Spectral gap of a quantum graph with eleven vertices and 18 wires

The wires are AB, AC, AG, BJ, BK, CD, CE, CH, DE, DH, EI, FG, FH, FI, GI of length 1; DF, HJ, IJ of length 2. The Hamiltonian is −d²/dx², with ψ continuous and outgoing slopes that add up to zero at each vertex, so λ₁ = 0. Bound the gap λ₂. Which wire's length matters most?

Bounds are rounded outwards (lower ones down, upper ones up). Percentages and ratios come from the printed bounds.

Cutting BK disconnects the graph, so rearrangement compares it only with an interval of the same length 21 (Nicaise): λ₂ ≥ π²/441 ≥ 0.0223.

From above, take ψ linear on each wire, with A = 2, B = 8, C = −2, D = −4, E = −3, F = −3, G = −1, H = −2, I = −1, J = 6, K = 11.

wire | ℓ | ∫ψ′² | ∫ψ | ∫ψ²
AB | 1 | 36 | 5 | 28
AC | 1 | 16 | 0 | 4/3
AG | 1 | 9 | 1/2 | 1
BJ | 1 | 4 | 7 | 148/3
BK | 1 | 9 | 19/2 | 91
CD | 1 | 4 | −3 | 28/3
CE | 1 | 1 | −5/2 | 19/3
CH | 1 | 0 | −2 | 4
DE | 1 | 1 | −7/2 | 37/3
DF | 2 | 1/2 | −7 | 74/3
DH | 1 | 4 | −3 | 28/3
EI | 1 | 4 | −2 | 13/3
FG | 1 | 4 | −2 | 13/3
FH | 1 | 1 | −5/2 | 19/3
FI | 1 | 4 | −2 | 13/3
GI | 1 | 0 | −1 | 1
HJ | 2 | 32 | 4 | 56/3
IJ | 2 | 49/2 | 5 | 62/3
all | 21 | 154 | 1/2 | 889/3

With its mean removed, λ₂ ≤ 154/(889/3 − (1/2)²/21) = 4312/8297 ≤ 0.5198.

On all such functions, ∫ψ′² − 0.51∫ψ² has the diagonal (2.49, 2.49, 3.32, 2.65, 2.49, 2.65, 2.49, 2.65, 2.65, 1.15, 0.83) and the off-diagonals −1.085 for ℓ = 1 and −0.67 for ℓ = 2. Of its pivots 2.49, 2.02, 2.74, 2.22, 1.03, 2.24, 0.823, −9.17, 3.51, 0.867, 0.011, one is negative, so these functions' gap exceeds 0.51. The rest of a general ψ vanishes at the vertices, adds its energy without a cross term, and costs at least π²/4. By Cauchy–Schwarz, 1/λ₂ ≤ 1/0.51 + 4/π², so λ₂ ≥ 0.4226. Dividing the wires into equal elements, the same two arguments give:

length | nodes | lower | upper | width/upper | time
1 | 14 | 0.479 | 0.505 | 5.1% | 1 ms
1/2 | 35 | 0.4832 | 0.4893 | 1.2% | 2 ms
1/4 | 77 | 0.4840 | 0.4856 | 0.33% | 4 ms
1/8 | 161 | 0.48427 | 0.48466 | 0.080% | 10 ms

On a wire of length ℓ, a solution of energy k² is fixed by its end values, which allows an exact count. The number of levels below k² is Σ⌊kℓ/π⌋ plus the number of negative Gaussian pivots of the vertex matrix with diagonal Σ cot kℓ and off-diagonals −1/sin kℓ.

Here every kℓ is below π, so only the pivots count.

k | pivots, A to K | count
0.69594 | 3.59, 2.91, 3.95, 3.16, 1.48, 3.11, 1.14, −14.8, 4.90, 1.16, 5.8×10⁻⁵ | 1
0.69595 | 3.59, 2.91, 3.95, 3.16, 1.48, 3.11, 1.14, −14.8, 4.90, 1.16, −1.7×10⁻⁶ | 2

The count alone gives 0.484332 ≤ λ₂ ≤ 0.484347, and its lower bound is 22 times the first one.

Shortening a wire cannot lower λ₂. Here each in turn loses a length of 1/2.

wire | trial ψ at its vertices | new λ₂ ≥ | new λ₂ ≤ | change of midpoint
HJ | −2, 6 | 0.52079 | 0.52080 | +7.5%
IJ | −1, 6 | 0.51534 | 0.51535 | +6.4%
AB | 2, 8 | 0.57578 | 0.57579 | +19%
AC | 2, −2 | 0.52108 | 0.52109 | +7.6%
AG | 2, −1 | 0.49960 | 0.49961 | +3.2%
BK | 8, 11 | 0.55570 | 0.55571 | +15%
BJ | 8, 6 | 0.53446 | 0.53447 | +10%
CD | −2, −4 | 0.49721 | 0.49722 | +2.7%
DH | −4, −2 | 0.49784 | 0.49785 | +2.8%
EI | −3, −1 | 0.49508 | 0.49509 | +2.2%
FG | −3, −1 | 0.49437 | 0.49438 | +2.1%
FI | −3, −1 | 0.49204 | 0.49205 | +1.6%
CE | −2, −3 | 0.49179 | 0.49180 | +1.5%
DE | −4, −3 | 0.49532 | 0.49533 | +2.3%
DF | −4, −3 | 0.49766 | 0.49767 | +2.8%
FH | −3, −2 | 0.48970 | 0.48971 | +1.1%
CH | −2, −2 | 0.48821 | 0.48822 | +0.80%
GI | −1, −1 | 0.48543 | 0.48544 | +0.23%

Among these, the largest rise is 19%, for AB.